³⁰P in the d5/2–s1/2–d3/2 shell model with a Gaussian force, spin 0

³⁰P is modelled as seven protons and seven neutrons outside an inert ¹⁶O core, in the finite basis of the orbits 0d5/2, 1s1/2 and 0d3/2 at ε = 0, 0.9 and 5.1 MeV. They interact only through the force v exp(−r₁₂²/b²), for oscillator orbitals of length b, with v = −36, −24, 0 and 0 MeV in triplet-even, singlet-even, triplet-odd and singlet-odd states. Bound E, the lowest of the 2,533 levels with spin I = 0.

Bounds are rounded outwards (lower ones down, upper ones up). Gaps come from the printed numbers, and each set of other percentages is rounded to sum to 100%, counting any unlisted rest.

Diagonal elements of the interaction V, in MeV:
d5/2–d5/2, J = 0…5: −1.98, −1.74, −0.71, −1.44, −0.38, −2.82
d5/2–s1/2, J = 2, 3: −1.11, −2.78 (T = 0) and −1.11, 0 (T = 1)
d5/2–d3/2, J = 1…4: −3.80, −2.22, −1.25, −2.82 (T = 0) and 0, −0.36, 0, −1.51 (T = 1)
s1/2–s1/2, J = 0, 1: −1.95, −2.93
s1/2–d3/2, J = 1, 2: −2.78, −1.67 (T = 0) and 0, −0.74 (T = 1)
d3/2–d3/2, J = 0…3: −1.32, −1.64, −0.42, −2.36
Between J = 0 pairs in d5/2, s1/2, d3/2, V ≈ [−1.98, −0.64, −1.62; −0.64, −1.95, −0.52; −1.62, −0.52, −1.32].

Average over all determinants of protons (d5/2)⁶ (s1/2)¹, neutrons (d5/2)⁶ (s1/2)¹. Pair counts times means of the unrounded V, isospin 0 then 1, are 21·(−2.2068) + 45·(−0.5953) for d5/2–d5/2, 6·(−2.0849) + 18·(−0.4633) for d5/2–s1/2 and 0.75·(−2.9295) + 0.25·(−1.9530) for s1/2–s1/2. With Σε = 1.8, this centroid, taken without regard to spin, is −94.87.

H is the sum over 91 pairs of V + (ε₁ + ε₂)/13, whose lowest eigenvalues, with their (J, T), are at least −5.278 (1, 0), −3.713 (3, 0), −3.480 (2, 0), −3.451 (0, 1), −3.326 (1, 0) and −2.823 (5, 0). So E ≥ 91·(−5.278) ≥ −480.30. By Yang's bound one pair state holds at most 14·12/(2·24) = 7/2 pairs, so filling the multiplets gives E ≥ (21/2)·(−5.278) + (49/2)·(−3.713) + (35/2)·(−3.480) + (21/2)·(−3.451) + (21/2)·(−3.326) + (35/2)·(−2.823) ≥ −327.85.

Minimizing ⟨H⟩ over two-body density matrices that obey necessary conditions gives a lower bound. Coupled to good angular momentum, the matrix has 63 entries, with ⟨I²⟩ = 0. D, Q and G require ⟨O†O⟩ ≥ 0 for O = aa, a†a† and a†a, and T1 and T2 require ⟨O†O + OO†⟩ ≥ 0 for a†a†a† and a†a†a, in blocks labelled by the rank and isospin of O. Where a row's optimum clearly violates a block not yet imposed, one is named.
conditions | blocks, largest size | E ≥ | gap | violated eigenvalue | time
D | 10, 5 | −402.74 | 5023% | G(0, 1): −11 | 40 ms
DQ | 20, 5 | −226.00 | 2082% | G(0, 1): −4.0 | 60 ms
DG | 22, 8 | −110.78 | 165% | Q(3, 0): −0.17 | 0.1 s
DQG | 32, 8 | −108.24 | 122% | T2(3/2, 1/2): −0.15 | 0.2 s
+T1 | 45, 22 | −107.80 | 115% | T2(5/2, 1/2): −0.11 | 0.3 s
+T2 | 60, 66 | −105.12 | 71% | – | 2 s
From above, diagonalization (69,784 states, 35 s) gives −100.88. So −105.12 ≤ E ≤ −100.88 MeV, with the lower bound from the +T2 row, whose own certificate isn't printed. Gaps to that upper bound are shares of 6.01 MeV, the trial state's gain below the centroid.

In the trial state, the DQG certificate's squares make up its gap of 7.36 MeV (G 83%, Q 17%). Of its 12 G blocks, these matter most. Listed, from unrounded values, are the lowest eigenvalue at the DQ optimum, the MeV lost if the block is dropped, its squares' value in the trial state, and the main transitions in its leading square (where that is well determined).
block | eigenvalue | loss | value | transitions
(0, 1) | −3.99 | 29 | 2.03 | 50% d5/2→d5/2, 35% d3/2→d3/2, 15% s1/2→s1/2
(1, 0) | −1.36 | 10 | 0.19 | –
(1, 1) | −1.31 | 9.6 | 1.74 | 48% d3/2→d5/2, 21% d5/2→d5/2, 15% s1/2→s1/2
(2, 1) | −2.69 | 3.1 | 0.77 | 30% d3/2→d5/2, 25% d3/2→s1/2, 18% s1/2→d5/2
(2, 0) | −2.69 | 1.4 | 0.36 | 46% d3/2→s1/2, 26% d3/2→d5/2, 9% s1/2→d3/2
(3, 0) | −1.72 | 1.4 | 0.33 | 50% d3/2→d5/2, 22% d3/2→d3/2, 12% d5/2→d5/2
(3, 1) | −0.93 | 0.23 | 0.64 | 34% d5/2→s1/2, 24% s1/2→d5/2, 20% d5/2→d5/2
(4, 0) | −0.06 | 0.075 | 0.09 | 82% d3/2→d5/2, 18% d5/2→d3/2

The orbits' occupations (uncertified), and the number of pairs in the fullest J = 0 isotriplet:
optimum | d5/2 | s1/2 | d3/2 | pairs
DQ | 6.34 | 2.00 | 5.66 | 1.25
DQG | 8.74 | 3.08 | 2.19 | 2.81
+T1 | 8.65 | 3.02 | 2.32 | 2.73
+T2 | 9.24 | 3.21 | 1.55 | 2.78
diagonalization | 9.53 | 3.44 | 1.03 | 3.01

With ⟨H⟩ ≤ −100.88 added, the last rung proves that the lowest state has, on average, 6.78 to 11.36 nucleons in d5/2, 0.91 to 4.00 in s1/2 and 0.21 to 4.09 in d3/2. So d5/2 holds at least 0.64 fewer than the 12 of simple filling.